Exactly solvable pieces for the spin-3/2 Heisenberg model on the J₁–J₂ pyrochlore lattice, J = (−1, 1/4)

Spins 3/2 sit on the infinite J₁–J₂ pyrochlore lattice. Its 3D cell has four sites (A1 to A4), and A2(0,0,1) is A2 shifted by (0,0,1) cells. Each cell's 36 bonds form two symmetry classes:
class 1, J₁ = −1: A1–A2, A1–A2(0,0,1), A1–A3, A1–A3(1,0,0), A1–A4, A1–A4(0,1,0), A2–A3(1,0,0), A2–A3(0,0,−1), A2–A4(0,1,0), A2–A4(0,0,−1), A3–A4, A3–A4(−1,1,0) (first neighbours, making a connected net)
class 2, J₂ = 1/4: A1–A2(−1,0,0), A1–A2(0,−1,0), A1–A2(1,0,1), A1–A2(0,1,1), A1–A3(0,1,0), A1–A3(0,0,−1), A1–A3(1,−1,0), A1–A3(1,0,1), A1–A4(1,0,0), A1–A4(0,0,−1), A1–A4(−1,1,0), A1–A4(0,1,1), A2–A3, A2–A3(0,1,0), A2–A3(1,0,−1), A2–A3(1,−1,−1), A2–A4, A2–A4(1,0,0), A2–A4(0,1,−1), A2–A4(−1,1,−1), A3–A4(−1,0,0), A3–A4(0,1,0), A3–A4(−1,0,−1), A3–A4(0,1,1) (second neighbours, making a connected net)
H = Σ J Sᵢ·Sⱼ counts each bond once, with ħ = 1. Bound the ground-state energy per site, e.

Decimal bounds are rounded outwards (lower ones down, upper ones up). Gaps and percentages come from the printed numbers.

Let cₖ be the mean of ⟨S·S⟩ over class k. The classes have 3 and 6 bonds per site, so e = −3c₁ + (3/2)c₂. An operator inequality on a small piece, averaged over its symmetry copies, constrains c₁ and c₂ in any state. Minimizing e under such constraints gives a lower bound. A piece's sites are numbered as listed, and a sum of spins shares its letter with its quantum number.

Single bonds allow −15/4 ≤ c₁, c₂ ≤ 9/4, so e ≥ −99/8, with the optimum c = (9/4, −15/4).

Stars.
(a) On the twelve-arm star {A1, A2(−1,0,0), A2(0,−1,0), A3(0,1,0), A3(0,0,−1), A4(1,0,0), A4(0,0,−1), A2(1,0,1), A2(0,1,1), A3(1,−1,0), A3(1,0,1), A4(−1,1,0), A4(0,1,1)}, K = S₂+…+S₁₃ and T = S₁+K give S₁·K = (1/2)T(T+1) − (1/2)K(K+1) − 15/8, with minimum −57/2 at (K, T) = (18, 33/2) (next −27 at (17, 31/2), then −51/2 at (16, 29/2)). Its twelve bonds of class 2 give 12c₂ ≥ −57/2, which the last optimum's −45 violates.
By c₁ ≤ 9/4 and (a), e = 3(−c₁) + (1/8)(12c₂) ≥ −27/4 − 57/16 = −165/16, now at c = (9/4, −19/8).

Simplices.
(b) On the triangle {A1, A2(−1,0,0), A3(0,0,−1)}, T = S₁+S₂+S₃ gives S₁·S₂ + S₁·S₃ + S₂·S₃ = (1/2)T(T+1) − 45/8, with minimum −21/4 at T = 1/2 (next −15/4 at 3/2, then −5/4 at 5/2). Its three bonds of class 2 give 3c₂ ≥ −21/4, which the last optimum's −57/8 violates.
By c₁ ≤ 9/4 and (b), e = 3(−c₁) + (1/2)(3c₂) ≥ −27/4 − 21/8 = −75/8, now at c = (9/4, −7/4).

Complete multipartite pieces.
(c) On the square {A1, A2, A3(0,1,0), A4(1,0,0)} (opposite corners first), K = S₁+S₂, L = S₃+S₄ and T = K+L give K·L = (1/2)T(T+1) − (1/2)L(L+1) − (1/2)K(K+1), with minimum −12 at (K, L, T) = (3, 3, 0) (next −11 at (3, 3, 1)). Its four bonds of class 2 give 4c₂ ≥ −12, which the last optimum's −7 satisfies.
They gain nothing, as c = (9/4, −7/4) still satisfies all 15 inequalities kept for these pieces. The others aren't listed here.

Pieces with weighted inner bonds.
(d) On the triangle {A1, A2, A3}, K = S₂+S₃ and T = S₁+K give −4S₁·K + 3S₂·S₃ = −2T(T+1) + (7/2)K(K+1) − 15/4, with minimum −57/4 at (K, T) = (1, 5/2) and (2, 7/2) (next −45/4 at (0, 3/2) and (3, 9/2), then −17/4 at (1, 3/2)). Its bonds 1–2, 1–3 (class 1) and 2–3 (class 2), counted with their weights, give −8c₁ + 3c₂ ≥ −57/4, which the last optimum's −93/4 violates.
By (b) and (d), e = (1/8)(3c₂) + (3/8)(−8c₁ + 3c₂) ≥ −21/32 − 171/32 = −6, now at c = (9/8, −7/4).

Trial states give upper bounds.
Point the spins in a plane, with A1 at 0°, A2 at 0°, A3 at 60°, A4 at 60°, and turn them by 240°, 240° and 0° per cell along the three axes. Then c₁ = (3/4)cos 0° + (3/2)cos 60° and c₂ = (3/2)cos 60° + (3/4)cos 120°, so e ≤ −63/16 = −3.9375.
Or isolate the tetrahedron {A1, A3, A4, A2(0,0,1)}, repeated in every cell. Rotation-averaged ground states make all other bonds vanish. On {A1, A3, A4, A2(0,0,1)}, T = S₁+S₂+S₃+S₄ gives −(S₁·S₂ + S₁·S₃ + S₁·S₄ + S₂·S₃ + S₂·S₄ + S₃·S₄) = −(1/2)T(T+1) + 15/2, with minimum −27/2 at T = 6. So e ≤ (−27/2)/4 = −27/8 = −3.375.

Each row keeps the pieces above it, except in the last column. Gaps run from the exact fractions above to the −63/16 of the coplanar state, relative to its magnitude.
pieces added | inequalities kept for these pieces (the strongest for each left side) | e ≥ | gap | e ≥ from these and single bonds
single bonds | 4 | −12.3750 | 214% | −12.3750
stars | 4 | −10.3125 | 162% | −10.3125
simplices | 4 | −9.3750 | 138% | −9.3750
complete multipartite pieces | 15 | −9.3750 | 138% | −11.2500
pieces with weighted inner bonds | 614 | −6.0000 | 52% | −6.0750
The last column also rests on:
  5c₂ ≥ −39/4, from weights 2 (1–2, 1–3) and 1 (2–3) on the triangle {A1, A2(−1,0,0), A3(0,0,−1)}
  for complete multipartite pieces, e = 3(−c₁) + (3/8)(4c₂) ≥ −27/4 − 9/2 = −45/4
  for pieces with weighted inner bonds, e = (3/40)(5c₂) + (3/8)(−8c₁ + 3c₂) ≥ −117/160 − 171/32 = −243/40
Of the inequalities kept in all rows together, 632 aren't printed above, as no bound in the table needs them.

So −6.0000 ≤ e ≤ −3.9375. The coplanar state, with c = (3/2, 3/8), leaves slack 51/8 in (b) and 27/8 in (d). Multiplied by 1/8 and 3/8, that is 39% and 61% of the gap of 33/16. With e ≤ −63/16, single bonds and the lettered inequalities force c₁ ≥ 0.437; −1.750 ≤ c₂ ≤ 1.875.

Varying J₂ alone also uses:
  −4c₁ + c₂ ≥ −27/4, from weights 1 (2–3) and −2 (1–2, 1–3) on the triangle {A1, A2, A3}
The bound is then a broken line:
J₂ | optimal c | e ≥
0 to 1/8 | (9/4, 9/4) | −27/4 + (27/2)J₂
1/8 to 3/16 | (3/2, −3/4) | −9/2 − (9/2)J₂
3/16 to 2 | (9/8, −7/4) | −27/8 − (21/2)J₂
From J₂ = 0 to 1/8 the bound equals the energy of the fully polarized state, which is therefore a ground state there.